A lower bound on the ¹S energy of Sb⁴¹⁺, starting from three moments of the distance between electrons

In Sb⁴¹⁺, N = 10 electrons move around a fixed nucleus of charge Z = 51. In atomic units their nonrelativistic Hamiltonian is H = Σ h_i + Σ 1/r_ij, with h = −½∇² − Z/r and the second sum over the 45 pairs. We bound E, the lowest energy with total spin S = 0, orbital angular momentum L = 0 and even parity, in the continuum and not just in a basis set. H conserves those and the z components of S and L, so we fix them all. States and levels of H always mean those of this sector. Working is shown rounded, but the final bounds have been verified in interval arithmetic from the exact integrals. Bounds on E are rounded outwards, and the windows between them come from the printed numbers. Some other working uses unrounded values, so its last digits may not match, and a number printed as zero may only be small.

Shells and pairs
The levels of h are −Z²/2n², which is −1300.5 for the K shell (1s) and −325.125 for the L shell (2s and 2p). Call everything orthogonal to them external, or X. There h ≥ −Z²/18 = −144.5. The lowest occupation of the shells is K²L⁸, with a one-electron energy of −2Z² = −5202. Its only ¹S term comes from the configuration 1s² 2s² 2p⁶.

The mean of any function of r₁₂ in a pair state is a combination of the direct and exchange radial integrals F^k and G^k of its k-th Legendre component. For Z = 1 these are:
integral | r₁₂ | 1/r₁₂ | 1/r₁₂²
F⁰(1s,1s) | 35/16 | 5/8 | 2/3
F⁰(1s,2s) | 1007/162 | 17/81 | 0.09007
G⁰(1s,2s) | −896/19683 | 16/729 | 512/10935
F⁰(1s,2p) | 2549/486 | 59/243 | 0.08833
G¹(1s,2p) | −896/2187 | 112/2187 | 256/3645
F⁰(2s,2s) | 2167/256 | 77/512 | 4/105
F⁰(2s,2p) | 2001/256 | 83/512 | 17/420
G¹(2s,2p) | −837/256 | 45/512 | 3/56
F⁰(2p,2p) | 1815/256 | 93/512 | 11/210
F²(2p,2p) | −165/256 | 45/512 | 2/21

They scale as 1/Z, Z and Z². Here are the pair states at Z = 51, with the mean number of pairs that the ¹S term has in each.
pair | number | integrals | ⟨r₁₂⟩ | ⟨1/r₁₂⟩ | ⟨1/r₁₂²⟩
1s² ¹S | 1 | F⁰ | 0.04289 | 31.88 | 1734
1s2s ¹S | 1 | F⁰ + G⁰ | 0.1210 | 11.82 | 356.0
1s2s ³S | 3 | F⁰ − G⁰ | 0.1228 | 9.584 | 112.5
1s2p ¹P° | 3 | F⁰ + (1/3)G¹ | 0.1002 | 13.25 | 290.6
1s2p ³P° | 9 | F⁰ − (1/3)G¹ | 0.1055 | 11.51 | 168.9
2s² ¹S | 1 | F⁰ | 0.1660 | 7.670 | 99.09
2s2p ¹P° | 3 | F⁰ + (1/3)G¹ | 0.1319 | 9.762 | 151.7
2s2p ³P° | 9 | F⁰ − (1/3)G¹ | 0.1746 | 6.773 | 58.83
2p² ¹S | 1 | F⁰ + (2/5)F² | 0.1340 | 11.06 | 235.3
2p² ³P | 9 | F⁰ − (1/5)F² | 0.1415 | 8.367 | 86.70
2p² ¹D | 5 | F⁰ + (1/25)F² | 0.1385 | 9.443 | 146.2
The pairs 2s² ¹S and 2p² ¹S have the same symmetry. The element between them, −G¹(2s,2p)/√3, is 0.03701 for r₁₂ and −2.588 for 1/r₁₂.

The upper bound
Summed over the pairs, the repulsion is 31.88 + 11.82 + 3·9.584 + 3·13.25 + 9·11.51 + 7.670 + 3·9.762 + 9·6.773 + 11.06 + 9·8.367 + 5·9.443 = 447.3, so the hydrogenic state has the energy −4754.7. With Z − q in place of Z in its orbitals, it has −2(Z² − q²) + 8.771(Z − q). That is least at q = 2.19, and gives E ≤ −4764.3. Hydrogenic orbitals with the separate charges 50.6 for 1s, 48.7 for 2s and 47 for 2p, made orthogonal in order of n, give E ≤ −4769.0.

A first lower bound
Bazley's inequality says that 1/r₁₂ ≥ Π(Π r₁₂ Π)⁻¹Π for any projector Π on pair states. For each pair we may choose Π according to where the other electrons are, since that commutes with everything that acts on the pair. Take Π to project on the KK, KL or LL pair states, whichever makes the number of K electrons 2. The resulting Hamiltonian conserves the occupation of the shells. With two K electrons, each pair within the K and L shells keeps a repulsion of 1/⟨r₁₂⟩. The exception is 2s² ¹S with 2p² ¹S, whose 2 × 2 matrix has to be inverted. That gives them 6.421 and 7.955, with −1.774 between them. All other pairs keep nothing.

In K²L⁸ the repulsion kept is 23.31 + 8.265 + 3·8.145 + 3·9.984 + 9·9.477 + 6.421 + 3·7.582 + 9·5.726 + 7.955 + 9·7.065 + 5·7.220 = 359.6, which gives an energy of −4842.4. In K²L⁷X, the K and L electrons must have spin 1/2. Of such terms, 1s² 2s² 2p⁵ ²P° keeps the least repulsion, 23.31 + 8.265 + 3·8.145 + (5/2)·9.984 + (15/2)·9.477 + 6.421 + (5/2)·7.582 + (15/2)·5.726 + (2/3)·7.955 + 6·7.065 + (10/3)·7.220 = 292.1. In the same way, each other occupation that occurs in the sector has a floor under its energy.
occupation | one-electron energy ≥ | lowest term | repulsion kept | floor
K²L⁷X | −5021.4 | 1s² 2s² 2p⁵ ²P° | 292.1 | −4729.2
K²L⁶X² | −4840.8 | 1s² 2s² 2p⁴ ³P | 231.7 | −4609.0
KL⁸X | −4046.0 | – | 0 | −4046.0
KL⁷X² | −3865.4 | – | 0 | −3865.4
L⁸X² | −2890.0 | – | 0 | −2890.0
Of the remaining occupations that symmetry doesn't rule out, K²L⁵X³ has the lowest floor, −4481.7.
Every floor is higher, so E ≥ −4842.5.

Spending the spare energy
The other occupations have energy to spare, and we can trade it for more repulsion in the lowest one. Write V = 1/r₁₂, W = Π(Π r₁₂ Π)⁻¹Π and Q = 1 − Π. Bazley's inequality loses Δ = ΠVΠ − W. For any operator Y, expanding (1 − r₁₂Y)†V(1 − r₁₂Y) ≥ 0 gives V ≥ Y + Y† − Y†r₁₂Y. With Y = (1 − τ)W + τVΠ, that is V ≥ ΠVΠ − (1 − τ)²Δ + τ(QVΠ + ΠVQ). The last term takes the pair out of Π, and we remove it by completing a square with any κ > 0:
V ≥ ΠVΠ − (1 − τ)²Δ − τ²σ²/κ − κQ, where σ² = ΠV²Π − (ΠVΠ)².
The best τ is Δκ/(Δκ + σ²), which recovers τΔ. In return, a pair that is outside Π now attracts with strength κ. We use this only where the other electrons' shells are those of K²L⁸ less a pair in Π, with its own κ and τ for KK, KL and LL pairs, and keep Bazley's inequality elsewhere.

For example, 1s2p ³P° has Δ = 11.51 − 1/0.1055 = 2.04 and σ² = 168.9 − 11.51² = 36.3. For small κ a class of pairs recovers about κΔ²/σ². Q can be divided as well. Let a pair with both electrons external pay κ′ in place of κ. If σ′² is the share of σ² that comes from such states, then σ²/κ becomes (σ² − σ′²)/κ + σ′²/κ′. Finding σ′² takes further exact integrals, beyond the three moments. Summed over the pairs:
pairs | Δ | σ² | σ′² | Δ²/σ²
KK | 8.56 | 718 | 498 | 0.10
KL | 36.0 | 950 | 352 | 1.4
LL | 43.2 | 861 | 496 | 2.2

Each other occupation pays for every pair whose removal leaves the same shells as removing a pair from K²L⁸. Its spare energy, the height of its floor above −4842.4, has to cover both that payment and the gain in the bound.
occupation | spare energy | payment
K²L⁷X | 113.2 | 2κ_KL + 7κ_LL
K²L⁶X² | 233.4 | κ′_LL
KL⁸X | 796.4 | κ_KK + 8κ_KL
KL⁷X² | 977.0 | κ′_KL
L⁸X² | 1952 | κ′_KK

The occupation with the least to spare for each payment is K²L⁷X. A unit of its spare energy buys at first 1.4/2 = 0.68 from KL pairs or 2.2/7 = 0.31 from LL pairs, if κ′ = κ. It pays nothing for KK pairs, so only the other occupations limit κ_KK. We optimize the prices in several forms, to two digits, and note which occupation has the least left over.
form | κ_KK | κ_KL | κ_LL | κ′_KK | κ′_KL | κ′_LL | least left over | gain
all equal | 9.8 | 9.8 | 9.8 | 9.8 | 9.8 | 9.8 | K²L⁷X | 24.9
only KK pairs | 780 | 0 | 0 | 780 | 0 | 0 | KL⁸X | 7.7
only KK and KL pairs | 430 | 42 | 0 | 430 | 42 | 0 | K²L⁷X | 29.2
only KK and LL pairs | 770 | 0 | 12 | 770 | 0 | 12 | KL⁸X | 23.9
κ′ = κ in each class | 580 | 22 | 5.2 | 580 | 22 | 5.2 | K²L⁷X | 32.8
all free | 610 | 17 | 5.3 | 1900 | 930 | 190 | K²L⁷X | 42.1

The proof
KK pairs: σ²/κ is 220/610 + 498/1900 = 0.622, so take τ = 0.93 ≈ 8.56/(8.56 + 0.622). The loss is 0.07²·8.56 + 0.93²·0.622 = 0.580.
KL pairs: σ²/κ is 598/17 + 352/930 = 35.5, so take τ = 0.50 ≈ 36.0/(36.0 + 35.5). The loss is 0.50²·36.0 + 0.50²·35.5 = 17.9.
LL pairs: σ²/κ is 365/5.3 + 496/190 = 71.4, so take τ = 0.38 ≈ 43.2/(43.2 + 71.4). The loss is 0.62²·43.2 + 0.38²·71.4 = 26.9.
So K²L⁸ keeps a repulsion of 447.3 − 45.4 = 401.9, for an energy of −4800.1. After paying, the lowest other floors are −4729.2 − 2·17 − 7·5.3 = −4800.3 for K²L⁷X, −4609.0 − 190 = −4799.0 for K²L⁶X² and −3865.4 − 930 = −4795.4 for KL⁷X².

Result
−4800.4 ≤ E ≤ −4769.0. The window of 31.4 is 7.0% of the hydrogenic state's repulsion, where Bazley's inequality alone left 73.5.